A lower bound worked in full for H₂Br⁺, (4e, 4o)

The model geometry is C2v, with these bond lengths in Å: each Br–H 1.45. Angle: H1–Br–H2 93°. H is the Coulomb Hamiltonian of 4 electrons in the 4 natural orbitals of a ¹A₁ CASSCF/cc-pVDZ solution, with 16 inner orbitals (8 a₁, 1 a₂, 4 b₁, 3 b₂) kept full.

Orbitals (C2v labels; main atomic weights):
1 (a₁): σ(Br–H); Br 4p 68%, H 1s 30%
2 (b₂): σ(Br–H); Br 4p 58%, H 1s 39%
3 (b₂): σ*(Br–H); H 1s 55%, Br 4p 41%
4 (a₁): σ*(Br–H); H 1s 58%, Br 4p 27%

With E_pq = Σ_σ a†_pσ a_qσ, and leaving out the constant energy of the nuclei and inner orbitals, H = Σ h_pq E_pq + ½ Σ (pq|rs)(E_pq E_rs − δ_qr E_ps). The integrals below, rounded to whole millihartrees (mEh), define this finite model, whose lower bounds say nothing about the continuum. Those not related to them by permutation symmetry are zero.
h₁₁ = −2181, h₂₂ = −2178, h₃₃ = −1580, h₄₄ = −1559, h₁₄ = 78, h₂₃ = −27
(11|11) = 464, (22|22) = 466, (33|33) = 455, (44|44) = 497, (11|22) = 436, (11|33) = 424, (11|44) = 457, (22|33) = 443, (22|44) = 451, (33|44) = 447
(12|12) = 84, (13|13) = 65, (14|14) = 84, (23|23) = 99, (24|24) = 72, (34|34) = 116
(11|14) = −24, (11|23) = −14, (12|13) = −56, (12|24) = 58, (12|34) = −88, (13|24) = −63, (13|34) = 74, (14|22) = 6, (14|23) = −70, (14|33) = 16, (14|44) = 15, (22|23) = −5, (23|33) = −8, (23|44) = −50, (24|34) = −81

Enclose its lowest singlet energy E by a trial state and a certificate short enough to check.

Energy bounds are rounded outwards (lower ones down, upper ones up), and floors on eigenvalues and the certificate's constant are rounded down. Gaps come from the printed energies.

The determinant Φ with occupations |2200⟩ has E₀ = 2h₁₁ + 2h₂₂ + (11|11) + (22|22) + 4(11|22) − 2(12|12) = −6212. These orthogonal functions have its spin:
E₃₂²Φ/2, with coupling to Φ (23|23) = 99, lies −2h₂₂ + 2h₃₃ − (22|22) + (33|33) − 4(11|22) + 4(11|33) + 2(12|12) − 2(13|13) = 1175 above it
E₄₁²Φ/2, with coupling to Φ (14|14) = 84, lies −2h₁₁ + 2h₄₄ − (11|11) + (44|44) − 4(11|22) + 4(22|44) + 2(12|12) − 2(24|24) = 1361 above it
E₃₁E₄₂Φ, with squared norm 4 and coupling to Φ 4(13|24) − 2(14|23) = −112
E₄₂²Φ/2, with coupling to Φ (24|24) = 72
E₃₁²Φ/2, with coupling to Φ (13|13) = 65
On Φ and these, H − E₀ has the lower triangle [0; 99, 1175; 84, 0, 1361; −112, 316, 316, 5270; 72, 116, 84, −76, 1353; 65, 84, 116, −76, 0, 1191]. The coefficients 1, −0.08, −0.06, 0.03, −0.04, −0.04 give E ≤ −6212 − 22.4166/1.0168 ≤ −6234.04. Full CI, which is numerically exact, gives E ≤ −6247.523, so the correlation energy E₀ − E is 35.523 mEh.

On 4 electrons, H is a sum over pairs of K = (h + h′)/3 + v, where h and h′ act on the pair's two electrons and v is their repulsion. A singlet has on average 3 singlet and 3 triplet pairs. Each costs at least K's lowest eigenvalue for its spin (the D condition). The normalized pair 11 has 2×(−2181)/3 + 464 = −990.0, and 12 has (−2181 − 2178)/3 + 436 ± 84. Here are K's blocks, as rounded lower triangles, each with a floor on its eigenvalues that was proved by exact elimination.
Singlet 11, 14, 22, 23, 33, 44: [−990.0; 2.8, −705.7; 84.0, 82.0, −986.0; −79.2, −151.0, −19.8, −710.7; 65.0, 104.7, 99.0, −24.0, −598.3; 84.0, 58.0, 72.0, −114.6, 116.0, −542.3] ≥ −1092.8
Singlet 12, 13, 24, 34: [−933.0; −79.0, −764.7; 90.0, −158.0, −722.7; −133.0, 116.0, −140.0, −483.3] ≥ −983.7
Triplet 12, 13, 24, 34: [−1101.0; 33.0, −894.7; 26.0, −18.0, −866.7; 7.0, 32.0, 22.0, −715.3] ≥ −1109.6
Triplet 14, 23: [−873.7; −25.0, −908.7] ≥ −921.8
So E ≥ −3×1092.8 − 3×1109.6 = −6607.2, a gap of 1013% of the correlation energy.

Holes give the Q condition. The full shell has the Fock elements F₁₁ = −2181 + 464 + 2×436 − 84 + 2×424 − 65 + 2×457 − 84 = 684, F₂₂ = −2178 + 466 + 2×436 − 84 + 2×443 − 99 + 2×451 − 72 = 693, F₃₃ = −1580 + 455 + 2×424 − 65 + 2×443 − 99 + 2×447 − 116 = 1223, F₄₄ = −1559 + 497 + 2×457 − 84 + 2×451 − 72 + 2×447 − 116 = 1376, F₁₄ = −19 and F₂₃ = −31, and the energy tr(h + F) = −3522. Its 4 holes have −F for h and the same repulsion, and form 3 singlet and 3 triplet pairs.
Singlet 11, 14, 22, 23, 33, 44: [8.0; −25.0, −145.7; 84.0, 82.0, 4.0; −79.2, −151.0, 7.5, −96.7; 65.0, 104.7, 99.0, 3.3, −360.3; 84.0, 30.2, 72.0, −114.6, 116.0, −420.3] ≥ −544.5
Singlet 12, 13, 24, 34: [61.0; −59.7, −146.7; 70.3, −158.0, −166.7; −133.0, 96.3, −120.7, −303.3] ≥ −390.2
Triplet 12, 13, 24, 34: [−107.0; 52.3, −276.7; 45.7, −18.0, −310.7; 7.0, 51.7, 41.3, −535.3] ≥ −553.6
Triplet 14, 23: [−313.7; −25.0, −294.7] ≥ −331.0
So E ≥ −3522 − 3×544.5 − 3×553.6 = −6816.3, a gap of 1601%.

Subtracting squares first does better. Let γ_pq = ⟨E_pq⟩ and Γ_pq,rs = Σ_στ ⟨a†_pσ a†_qτ a_sτ a_rσ⟩ = Γ_qp,sr = Γ_rs,pq in a real state, so that ⟨H⟩ = Σ h_pq γ_pq + ½ Σ (pr|qs) Γ_pq,rs. ‖B‖² is ⟨B†B⟩ summed over any spin components, P†_pq = a†_p↑a†_q↓ + a†_q↑a†_p↓ (one term if p = q), and σ_pq = a†_p σ a_q with Pauli's matrices.
s₁ = ‖P†₁₂ − 0.64P†₁₃ + 0.52P†₂₄ − 0.14P†₃₄‖² = 3.3992 − 1.4096γ₁₁ − 1.2704γ₂₂ − 0.4292γ₃₃ − 0.29γ₄₄ − 1.2192γ₁₄ + 1.4256γ₂₃ + Γ₁₂,₁₂ + Γ₁₂,₂₁ + 0.4096Γ₁₃,₁₃ + 0.4096Γ₁₃,₃₁ + 0.2704Γ₂₄,₂₄ + 0.2704Γ₂₄,₄₂ + 0.0196Γ₃₄,₃₄ + 0.0196Γ₃₄,₄₃ − 1.28Γ₁₂,₁₃ + 1.04Γ₁₂,₂₄ − 1.28Γ₁₂,₃₁ − 0.28Γ₁₂,₃₄ + 1.04Γ₁₂,₄₂ − 0.28Γ₁₂,₄₃ − 0.6656Γ₁₃,₂₄ + 0.1792Γ₁₃,₃₄ − 0.6656Γ₁₃,₄₂ + 0.1792Γ₁₃,₄₃ − 0.1456Γ₂₄,₃₄ − 0.1456Γ₂₄,₄₃
s₂ = ‖P†₁₁ + 0.91P†₂₂ + 0.13P†₃₃ + 0.12P†₄₄‖² = 1.8594 − γ₁₁ − 0.8281γ₂₂ − 0.0169γ₃₃ − 0.0144γ₄₄ + 0.5Γ₁₁,₁₁ + 0.41405Γ₂₂,₂₂ + 0.00845Γ₃₃,₃₃ + 0.0072Γ₄₄,₄₄ + 0.91Γ₁₁,₂₂ + 0.13Γ₁₁,₃₃ + 0.12Γ₁₁,₄₄ + 0.1183Γ₂₂,₃₃ + 0.1092Γ₂₂,₄₄ + 0.0156Γ₃₃,₄₄
s₃ = ‖P†₂₂ + 0.91P†₁₄ − 0.72P†₂₃ + 0.11P†₃₃‖² = 3.7051 − 0.8281γ₁₁ − 1.5184γ₂₂ − 0.5305γ₃₃ − 0.8281γ₄₄ + 1.5984γ₂₃ + 0.8281Γ₁₄,₁₄ + 0.8281Γ₁₄,₄₁ + 0.5Γ₂₂,₂₂ + 0.5184Γ₂₃,₂₃ + 0.5184Γ₂₃,₃₂ + 0.00605Γ₃₃,₃₃ + 1.82Γ₁₄,₂₂ − 1.3104Γ₁₄,₂₃ − 1.3104Γ₁₄,₃₂ + 0.2002Γ₁₄,₃₃ − 1.44Γ₂₂,₂₃ + 0.11Γ₂₂,₃₃ − 0.1584Γ₂₃,₃₃
s₄ = ‖E₂₁ − 0.79E₃₄ − 0.76E₁₃ + 0.04E₄₂‖² = γ₁₁ + 0.0016γ₂₂ + 0.5776γ₃₃ + 0.6241γ₄₄ + Γ₁₂,₂₁ + 0.5776Γ₁₃,₃₁ + 0.0016Γ₂₄,₄₂ + 0.6241Γ₃₄,₄₃ − 1.52Γ₁₁,₂₃ − 0.0608Γ₁₂,₃₄ − 1.58Γ₁₃,₂₄ + 0.08Γ₁₄,₂₂ + 1.2008Γ₁₄,₃₃ − 0.0632Γ₂₃,₄₄
s₅ = ‖σ₄₄ + 0.98σ₃₃‖² = 2.8812γ₃₃ + 3γ₄₄ − 2.8812Γ₃₃,₃₃ − 1.96Γ₃₄,₃₄ − 3.92Γ₃₄,₄₃ − 3Γ₄₄,₄₄
s₆ = ‖P†₂₂ − 0.91P†₁₁ + 0.05P†₃₃ − 0.02P†₄₄‖² = 1.831 − 0.8281γ₁₁ − γ₂₂ − 0.0025γ₃₃ − 0.0004γ₄₄ + 0.41405Γ₁₁,₁₁ + 0.5Γ₂₂,₂₂ + 0.00125Γ₃₃,₃₃ + 0.0002Γ₄₄,₄₄ − 0.91Γ₁₁,₂₂ − 0.0455Γ₁₁,₃₃ + 0.0182Γ₁₁,₄₄ + 0.05Γ₂₂,₃₃ − 0.02Γ₂₂,₄₄ − 0.001Γ₃₃,₄₄
s₇ = ‖E₂₃ − 0.86E₁₄ + 0.15E₃₂ − 0.14E₄₁‖² = 0.0196γ₁₁ + 0.0225γ₂₂ + γ₃₃ + 0.7396γ₄₄ + 0.7592Γ₁₄,₄₁ + 1.0225Γ₂₃,₃₂ + 0.2408Γ₁₁,₄₄ − 0.538Γ₁₂,₄₃ − 1.762Γ₁₃,₄₂ + 0.3Γ₂₂,₃₃
s₈ = ‖σ₁₁ + 0.89σ₂₂ − 0.39σ₁₄‖² = 3γ₁₁ + 2.3763γ₂₂ + 0.4563γ₄₄ − 2.34γ₁₄ − 3Γ₁₁,₁₁ − 1.78Γ₁₂,₁₂ − 3.56Γ₁₂,₂₁ − 0.3042Γ₁₄,₁₄ − 0.1521Γ₁₄,₄₁ − 2.3763Γ₂₂,₂₂ + 2.34Γ₁₁,₁₄ + 1.3884Γ₁₂,₂₄ + 0.6942Γ₁₂,₄₂
s₉ = ‖σ₃₄ + 0.83σ₄₃‖² = 2.0667γ₃₃ + 3γ₄₄ − 3.3778Γ₃₄,₃₄ − 1.6889Γ₃₄,₄₃ − 4.98Γ₃₃,₄₄
s₁₀ = ‖σ₁₄ − 0.99σ₂₃ + 0.15σ₃₂ − 0.13σ₄₁‖² = 0.0507γ₁₁ + 0.0675γ₂₂ + 2.9403γ₃₃ + 3γ₄₄ − 2.0338Γ₁₄,₁₄ − 1.0169Γ₁₄,₄₁ − 2.0052Γ₂₃,₂₃ − 1.0026Γ₂₃,₃₂ + 0.78Γ₁₁,₄₄ − 1.1148Γ₁₂,₃₄ − 0.5574Γ₁₂,₄₃ + 4.038Γ₁₃,₂₄ + 2.019Γ₁₃,₄₂ + 0.891Γ₂₂,₃₃

In ⟨H⟩ − 76s₁ − 117.3s₂ − 55s₃ − 63s₄ − 51s₅ − 33s₆ − 40s₇ − 14.5s₈ − 60.2s₉ − 8s₁₀, these coefficients change:
constant: −3.3992×76 − 1.8594×117.3 − 3.7051×55 − 1.831×33 ≥ −740.66
γ₁₁: −2181 + 1.4096×76 + 117.3 + 0.8281×55 − 63 + 0.8281×33 − 0.0196×40 − 3×14.5 − 0.0507×8 ≈ −1991.39
γ₂₂: −2178 + 1.2704×76 + 0.8281×117.3 + 1.5184×55 − 0.0016×63 + 33 − 0.0225×40 − 2.3763×14.5 − 0.0675×8 ≈ −1903.8
γ₃₃: −1580 + 0.4292×76 + 0.0169×117.3 + 0.5305×55 − 0.5776×63 − 2.8812×51 + 0.0025×33 − 40 − 2.0667×60.2 − 2.9403×8 ≈ −1887.41
γ₄₄: −1559 + 0.29×76 + 0.0144×117.3 + 0.8281×55 − 0.6241×63 − 3×51 + 0.0004×33 − 0.7396×40 − 0.4563×14.5 − 3×60.2 − 3×8 ≈ −1922.83
γ₁₄: 156 + 1.2192×76 + 2.34×14.5 ≈ 282.59
γ₂₃: −54 − 1.4256×76 − 1.5984×55 ≈ −250.26
Γ₁₁,₁₁: 232 − 0.5×117.3 − 0.41405×33 + 3×14.5 ≈ 203.19
Γ₁₂,₁₂: 436 − 76 + 1.78×14.5 = 385.81
Γ₁₂,₂₁: 84 − 76 − 63 + 3.56×14.5 = −3.38
Γ₁₃,₁₃: 424 − 0.4096×76 ≈ 392.87
Γ₁₃,₃₁: 65 − 0.4096×76 − 0.5776×63 ≈ −2.52
Γ₁₄,₁₄: 457 − 0.8281×55 + 0.3042×14.5 + 2.0338×8 ≈ 432.14
Γ₁₄,₄₁: 84 − 0.8281×55 − 0.7592×40 + 0.1521×14.5 + 1.0169×8 ≈ 18.43
Γ₂₂,₂₂: 233 − 0.41405×117.3 − 0.5×55 − 0.5×33 + 2.3763×14.5 ≈ 174.89
Γ₂₃,₂₃: 443 − 0.5184×55 + 2.0052×8 ≈ 430.53
Γ₂₃,₃₂: 99 − 0.5184×55 − 1.0225×40 + 1.0026×8 ≈ 37.61
Γ₂₄,₂₄: 451 − 0.2704×76 ≈ 430.45
Γ₂₄,₄₂: 72 − 0.2704×76 − 0.0016×63 ≈ 51.35
Γ₃₃,₃₃: 227.5 − 0.00845×117.3 − 0.00605×55 + 2.8812×51 − 0.00125×33 ≈ 373.08
Γ₃₄,₃₄: 447 − 0.0196×76 + 1.96×51 + 3.3778×60.2 ≈ 748.81
Γ₃₄,₄₃: 116 − 0.0196×76 − 0.6241×63 + 3.92×51 + 1.6889×60.2 ≈ 376.78
Γ₄₄,₄₄: 248.5 − 0.0072×117.3 + 3×51 − 0.0002×33 ≈ 400.65
Γ₁₁,₁₄: −48 − 2.34×14.5 = −81.93
Γ₁₁,₂₂: 84 − 0.91×117.3 + 0.91×33 ≈ 7.29
Γ₁₁,₂₃: −112 + 1.52×63 = −16.24
Γ₁₁,₃₃: 65 − 0.13×117.3 + 0.0455×33 ≈ 51.25
Γ₁₁,₄₄: 84 − 0.12×117.3 − 0.0182×33 − 0.2408×40 − 0.78×8 ≈ 53.45
Γ₁₂,₁₃: −28 + 1.28×76 = 69.28
Γ₁₂,₂₄: 116 − 1.04×76 − 1.3884×14.5 ≈ 16.83
Γ₁₂,₃₁: −112 + 1.28×76 = −14.72
Γ₁₂,₃₄: −126 + 0.28×76 + 0.0608×63 + 1.1148×8 ≈ −91.97
Γ₁₂,₄₂: 12 − 1.04×76 − 0.6942×14.5 ≈ −77.11
Γ₁₂,₄₃: −140 + 0.28×76 + 0.538×40 + 0.5574×8 ≈ −92.74
Γ₁₃,₂₄: −176 + 0.6656×76 + 1.58×63 − 4.038×8 ≈ −58.18
Γ₁₃,₃₄: 148 − 0.1792×76 ≈ 134.38
Γ₁₃,₄₂: −140 + 0.6656×76 + 1.762×40 − 2.019×8 ≈ −35.09
Γ₁₃,₄₃: 32 − 0.1792×76 ≈ 18.38
Γ₁₄,₂₂: 116 − 1.82×55 − 0.08×63 = 10.86
Γ₁₄,₂₃: −176 + 1.3104×55 ≈ −103.93
Γ₁₄,₃₂: −126 + 1.3104×55 ≈ −53.93
Γ₁₄,₃₃: 148 − 0.2002×55 − 1.2008×63 ≈ 61.34
Γ₂₂,₂₃: −10 + 1.44×55 = 69.2
Γ₂₂,₃₃: 99 − 0.1183×117.3 − 0.11×55 − 0.05×33 − 0.3×40 − 0.891×8 ≈ 58.3
Γ₂₂,₄₄: 72 − 0.1092×117.3 + 0.02×33 ≈ 59.85
Γ₂₃,₃₃: −16 + 0.1584×55 ≈ −7.29
Γ₂₃,₄₄: −162 + 0.0632×63 ≈ −158.02
Γ₂₄,₃₄: −100 + 0.1456×76 ≈ −88.93
Γ₂₄,₄₃: −162 + 0.1456×76 ≈ −150.93
Γ₃₃,₄₄: 116 − 0.0156×117.3 + 0.001×33 + 4.98×60.2 ≈ 414
Sharing each, unrounded, among its equal moments gives new integrals, and a new K.
Singlet 11, 14, 22, 23, 33, 44: [−921.22; 8.67, −854.18; 7.29, 7.68, −919.42; −11.48, −78.93, −10.05, −795.60; 51.25, 43.37, 58.30, −64.14, −512.12; 53.45, 87.82, 59.85, −111.74, 414.00, −480.59] ≥ −927.75
Singlet 12, 13, 24, 34: [−915.97; −14.43, −902.58; 16.96, −46.63, −793.74; −92.36, 123.48, −161.64, −144.48] ≥ −927.09
Triplet 12, 13, 24, 34: [−909.21; 0.29, −897.54; −0.13, −11.55, −896.44; 0.38, 10.90, −10.71, −898.05] ≥ −909.25
Triplet 14, 23: [−891.03; −25.00, −870.81] ≥ −907.89
So E ≥ −740.66 − 3×927.75 − 3×909.25 = −6251.66, a gap of 12%, and with the short trial state −6251.66 ≤ E ≤ −6234.04.

What each square buys, with the weights optimized afresh each time:
square | E ≥ with those up to it | E ≥ with all but it
s₁ | −6441.2 | −6365.1
s₂ | −6317.5 | −6415.0
s₃ | −6309.1 | −6293.2
s₄ | −6292.6 | −6288.2
s₅ | −6279.2 | −6265.0
s₆ | −6273.8 | −6274.3
s₇ | −6265.8 | −6262.1
s₈ | −6260.2 | −6264.7
s₉ | −6253.0 | −6257.8
s₁₀ | −6250.6 | −6253.0

A semidefinite program over all squares of aa, a†a† and a†a (DQG) certifies −6248.510 (a gap of 2.8%, in 0.03 s). Adding T1 and T2′, the sums of two squares of cubic operators whose three-electron terms cancel, gives −6247.525 (within 0.002 mEh).